Thermal magnetization of the spin-½ Ising antiferromagnet in a tilted field on the square–hexagon–dodecagon lattice at T = 6

The infinite square–hexagon–dodecagon lattice has sites A to L in each cell (x,y). The bonds are A–B, A–C, A–L(0,−1), B–D, B–K(1,−1), C–D, C–E, D–F, E–G, E–H, F–I, F–J, G–J(−1,0), G–K, H–I, H–K, I–L, J–L and their translates, where a bare letter means cell 0. Each site has Pauli matrices X, Y, Z, and H is the sum of ZᵢZⱼ over bonds and −Xᵢ − Zᵢ over sites. Bound ⟨Z₁⟩, where spin 1 is on A, in any equilibrium state at temperature T = 6 that has all of H's symmetries.

Bounds are rounded outwards (lower ones down, upper ones up), unless marked "about". Gaps come from the printed numbers.

In equilibrium no local operator a can lower the free energy, which gives the energy–entropy balance ⟨a†[H,a]⟩/T ≥ ⟨a†a⟩ ln(⟨a†a⟩/⟨aa†⟩). The right side is convex, and so at least its tangent (1 + t)⟨a†a⟩ − c⟨aa†⟩ whenever c ≥ eᵗ.

Number the nearby sites 2 = B, 3 = C, 4 = L(0,−1), 5 = D, 6 = K(1,−1). Then [H, X₁] = 2iY₁Z₂ + 2iY₁Z₃ + 2iY₁Z₄ − 2iY₁ and [H, Z₁] = 2iY₁, and so on. Symmetry, with complex conjugation, reduces the averages needed below to m₁ = ⟨Z₁⟩, m₂ = ⟨X₁⟩, m₃ = ⟨Z₁Z₂⟩, m₄ = ⟨Z₁Z₃⟩ and m₅ = ⟨Z₁Z₄⟩. Each inequality is scaled to whole numbers.

For a lower bound:
a = X₂ + iY₂ has ⟨a†a⟩ = 2 − 2m₁, ⟨aa†⟩ = 2 + 2m₁ and ⟨a†[H,a]⟩ = −4 + 16m₁ + 2m₂ − 4m₃ − 4m₄ − 4m₅, and with t = 1/4, c = 9/7 gives −25 + 325m₁ + 14m₂ − 28m₃ − 28m₄ − 28m₅ ≥ 0.
The positive operator (1 + Z₄)(1 + Z₁) gives 1 + 2m₁ + m₅ ≥ 0.
The positive operator (1 + Z₃)(1 + Z₁) gives 1 + 2m₁ + m₄ ≥ 0.
Added with weights 1, 21, 21, these make 17 + 409m₁ + 14m₂ − 28m₃ − 7m₄ − 7m₅ ≥ 0. As no m exceeds 1 in size, m₁ ≥ −73/409, about −0.178.

For an upper bound:
a = X₂ − iY₂ has ⟨a†a⟩ = 2 + 2m₁, ⟨aa†⟩ = 2 − 2m₁ and ⟨a†[H,a]⟩ = 4 − 8m₁ + 2m₂ − 4m₃ − 4m₄ − 4m₅, and with t = 1/2, c = 5/3 gives 3 − 23m₁ + m₂ − 2m₃ − 2m₄ − 2m₅ ≥ 0.
The positive operator (1 − Z₂)(1 − Z₁) gives 1 − 2m₁ + m₃ ≥ 0.
The positive operator (1 − Z₄)(1 − Z₁) gives 1 − 2m₁ + m₅ ≥ 0.
The positive operator (1 − Z₃)(1 − Z₁) gives 1 − 2m₁ + m₄ ≥ 0.
Added with weights 1, 2, 2, 2, these make 9 − 35m₁ + m₂ ≥ 0. As no m exceeds 1 in size, m₁ ≤ 2/7.

Imposing this for every a on k connected sites, at 12 equally spaced t up to ±0.6875, with stationarity and positive density matrices on k + 1 sites, is a semidefinite program. Gaps are relative to the last interval's midpoint, 0.104.
k | shapes of k sites | unknown averages | m₁ ≥ | m₁ ≤ | gap | time
1 | 1 | 14 | −0.117 | 0.254 | 357% | 0.05 s
2 | 3 | 70 | 0.067 | 0.136 | 66% | 0.3 s
3 | 3 | 513 | 0.081 | 0.127 | 44% | 8 s

At k = 3, the range is [−0.969, 0.800] without the balance inequalities, [0.071, 0.183] with only the negative t, [0.069, 0.129] with only the positive t, and [0.081, 0.130] with four t up to ±0.5625. Leaving out stationarity gives [0.074, 0.136]. At other temperatures, with the t spaced to suit, it is [0.034, 0.039] at T = 24, [0.058, 0.073] at T = 12, [0.076, 0.193] at T = 3 and [0.045, 0.241] at T = 3/2.